The second electron miniband of a GaAs/AlGaAs superlattice with eight layers in 31.1 nm

At zero in-plane momentum, an electron's envelope u(z) has H = −(d/dz) p (d/dz) + V, with p = (38.1/m) meV nm² for a relative mass m. These model layers repeat without end:

layer | material | d (nm) | V (meV) | m
1 | Al0.4Ga0.6As | 0.8 | 330 | 0.1
2 | GaAs | 6 | 0 | 0.067
3 | Al0.3Ga0.7As | 2.5 | 250 | 0.092
4 | GaAs | 6 | 0 | 0.067
5 | Al0.2Ga0.8As | 3 | 165 | 0.084
6 | GaAs | 7 | 0 | 0.067
7 | Al0.2Ga0.8As | 0.8 | 165 | 0.084
8 | GaAs | 5 | 0 | 0.067

Enclose miniband 2 for all Bloch vectors, in meV.

All bounds are rounded outwards (lower ones down, upper ones up). Widths, gaps and percentages come from the printed bounds.

A free (Neumann) cut lets u jump, so it can only lower the levels. A hard (Dirichlet) one forces u = 0, and can only raise them. Neither leaves any dependence on the Bloch vector. Cutting all eight interfaces leaves boxes with levels V + p(jπ/d)², from j = 0 if free and j = 1 if hard. Here p ≈ 381, 568.66, 414, 568.66, 453.6, 568.66, 453.6, 568.66 and pπ²/d² ≈ 5875, 156, 654, 156, 497, 115, 6995, 224. Rounded outwards, the free levels start 0, 0, 0 and the hard ones 115, 156, 156.

Cutting through the middles of layers 1, 3, 5 and 7 leaves four wells.

between layers | lowest free levels ≥ | lowest hard levels ≤
1 and 3 | 39.7 | 90.6
3 and 5 | 44.4 | 72.7, 294.2
5 and 7 | 23.6, 131.3 | 69.8, 280.4
7 and 1 | 28.9, 229.7 | 153.1

Sorted, these put miniband 2 in [28.9, 72.7] and miniband 3 above 39.7, which doesn't separate them.

Each level is certified by a count. A layer's solution with end values u and w gives ⟨H − E⟩ = a(u² + w²) − 2buw, where q = √(|E − V|/p), a = pq cot qd and b = pq/sin qd (hyperbolic if E < V). Adding these forms gives an exact Schur complement, a cyclic matrix in which neighbouring interfaces couple by −b (the last by +b if u is antiperiodic). So the levels below E number Σ ⌊qd/π⌋, over layers with E > V, plus that matrix's negative pivots (Wittrick–Williams).

By Floquet theory the bottom of miniband 2 is the second antiperiodic level. At E = 47.5, with p and q unrounded in the later columns:

layer | E − V | q | qd | a | b
1 | −282.5 | 0.8611 | 0.689 | 549.30 | 440.57
2 | 47.5 | 0.2890 | 1.734 | −27.08 | 166.57
3 | −202.5 | 0.6993 | 1.748 | 307.69 | 103.98
4 | 47.5 | 0.2890 | 1.734 | −27.08 | 166.57
5 | −117.5 | 0.5090 | 1.527 | 253.72 | 105.25
6 | 47.5 | 0.2890 | 2.023 | −79.86 | 182.73
7 | −117.5 | 0.5090 | 0.407 | 597.96 | 551.60
8 | 47.5 | 0.2890 | 1.445 | 20.77 | 165.66

From the interface before layer 1, the diagonal is 570.07, 522.22, 280.61, 280.61, 226.64, 173.86, 518.10, 618.73 and the corner entry 165.66. These rounded entries have pivots 570, 182, 128, 196, 85.2, 43.8, −245, 93.2, of the same signs as the exact ones, so the count is 0 + 1 = 1 and the bottom is above 47.5.

The top of miniband 2 is the second periodic level. At E = 53.9:

layer | E − V | q | qd | a | b
1 | −276.1 | 0.8513 | 0.681 | 547.70 | 441.34
2 | 53.9 | 0.3079 | 1.847 | −49.67 | 181.98
3 | −196.1 | 0.6881 | 1.720 | 303.84 | 105.40
4 | 53.9 | 0.3079 | 1.847 | −49.67 | 181.98
5 | −111.1 | 0.4949 | 1.485 | 248.77 | 107.22
6 | 53.9 | 0.3079 | 2.155 | −115.78 | 209.90
7 | −111.1 | 0.4949 | 0.396 | 596.29 | 552.42
8 | 53.9 | 0.3079 | 1.539 | 5.51 | 175.16

From the interface before layer 1, the diagonal is 553.21, 498.03, 254.17, 254.17, 199.10, 132.99, 480.51, 601.80 and the corner entry −175.16. These rounded entries have pivots 553, 146, 27.2, −154, 415, 105, 62.0, −5.8, of the same signs as the exact ones, so the count is 0 + 2 = 2 and the top is below 53.9.

Bisecting on the same count gives the levels for each choice of cut:

cut at | bottom ≥ | top ≤ | excess over the last row's width | time
every interface | 0 | 156 | 2372% | –
every barrier | 28.9 | 72.7 | 594% | 0.4 s
middle of layer 1 only | 42.5 | 55.5 | 106% | 0.1 s on average
middle of layer 2 only | 47.51 | 55.95 | 34% | –
middle of layer 3 only | 47.58 | 55.48 | 25% | –
middle of layer 4 only | 47.46 | 54.19 | 6.7% | –
middle of layer 5 only | 46.31 | 53.93 | 21% | –
middle of layer 6 only | 39.6 | 56.1 | 161% | –
middle of layer 7 only | 34.2 | 54.9 | 228% | –
middle of layer 8 only | 41.2 | 54.3 | 108% | –
no cut | 47.58 | 53.89 | – | 86 ms

The free cut in layer 7 loses about 13 at the bottom. Adding γu² just after it and subtracting γu² just before it changes nothing in the uncut crystal, but makes the bound 47.50 at γ = 1000, 47.58 at γ = 2100 and 47.56 at γ = 4100 meV nm. These γ are chosen from the uncut crystal's edge state, as about half, once and twice its p(du/dz)/u ≈ 2060 there.

With no cut, the bottom is also at most 47.59 and the top at least 53.88, so the width lies in [6.29, 6.31]. Miniband 1 ends in [30.05, 30.06], so the gap below lies in [17.52, 17.54]. Miniband 3 starts in [56.14, 56.15], so the gap above lies in [2.25, 2.27].